Closed-walk bounds for the Γ-matrix Kitaev model on a four-coordinated tetragonal net, K = (3, 2)

Spins 3/2, each with five anticommuting Hermitian matrices Γ that square to 1, sit on an infinite four-coordinated tetragonal net. Its 3D cell has four sites (A1 to A4), and A4(0,1,0) is A4 shifted by (0,1,0) cells. Each cell's eight bonds form two symmetry classes:
class 1, K₁ = 3: A1–A4, A1–A4(0,1,0), A2–A3, A2–A3(−1,0,0) (making chains)
class 2, K₂ = 2: A1–A2, A1–A3(−1,0,−1), A2–A4(0,1,1), A3–A4 (making chains)
A site uses a different Γ for each of its bonds in H = Σ K ΓᵢΓⱼ. Bound the ground-state energy per site, e, without assuming a flux sector.

Bounds are rounded outwards (lower ones down, upper ones up), and any percentage after “over” down. Gaps come from the printed bounds.

Kitaev's mapping turns H into free Majorana fermions with conserved bond signs uᵢⱼ = −uⱼᵢ = ±1. For the best signs, e = −⟨|ε|⟩/2, averaged over the eigenvalues ε of Mᵢⱼ = iKuᵢⱼ. Row sums show |ε| ≤ 10. The moments μₙ = ⟨εⁿ⟩ count closed walks, and odd loops cancel against their reverses. Let w₁ be the mean product of iu around these loops, from −1 (π flux) to 1:
w₁: A1–A2–A3–A4, two squares a cell
With ΣK² = 26 at A1,
  μ₂ = 26
  μ₄ = 1158 + 144w₁
  μ₆ = 60788 + 16848w₁
  μ₈ = 3472966 + 1515168w₁ + 129024v
where −1 ≤ v ≤ 1 averages the 22 further loops a cell that 8 steps can trace.

Cauchy–Schwarz gives e ≥ −√μ₂/2 ≥ −2.5496. An even polynomial that touches t = |ε| from above at 3 and 7 uses more:
  53361 + 9223t² − 137t⁴ + t⁶ − 42000t = (t − 3)²(t − 7)²(121 + 20t + t²) ≥ 0.
Averaging gives 42000⟨|ε|⟩ ≤ 195301 − 2880w₁, which is at most 198181, at w₁ = −1. So e ≥ −198181/84000 > −2.3593.

For a trial sector, take u = 1 along each bond as listed, but −1 on A1–A4, A2–A3 and A2–A4(0,1,1), repeated in every cell. Then w₁ = −1, and this sector has μ₄ = 1014 and μ₆ = 43940. Hölder's inequality gives e ≤ −√(μ₂³/μ₄)/2 ≤ −2.0816, and polynomials under |ε| of degree 8, 12 and 32 give −2.2247, −2.2686 and −2.3057. An uncertified band sum is −2.3099.

Any even polynomial above |ε| on [0, 10] bounds e from below once every loop is given its worst flux. A linear program picks one of each degree, and Sturm's theorem checks it. The last two columns describe the uncertified optimum, and like the gap they use the loop relations.
degree | loop types | e ≥ | with loop relations | relative gap to −2.3057 | touches at t | w₁
2 | 0 | −2.5496 | −2.5496 | 11% | 5.1 | –
4 | 1 | −2.4709 | −2.4709 | 7.2% | 4.6, 10.0 | −1
6 | 1 | −2.3555 | −2.3555 | 2.2% | 2.8, 6.7 | −1
8 | 6 | −2.3555 | −2.3474 | 1.8% | 2.6, 6.6, 10.0 | −1
10 | 21 | −2.3547 | −2.3283 | 0.98% | 2.1, 5.7, 7.2 | −0.95
12 | 78 | −2.3547 | −2.3236 | 0.78% | 1.9, 5.0, 6.9, 10.0 | −0.99
The 2268 loop relations at degree 12 are among the linear inequalities that follow when two loops' signs fix that of a third.

The best lower bound is the table's entry for degree 12 with loop relations, from a separate polynomial that isn't printed. So −2.3236 ≤ e ≤ −2.3057. At degree 12 with the loop relations, w₁ ≥ −0.29 would force e ≥ −2.3053, so over 64% of those squares have π flux.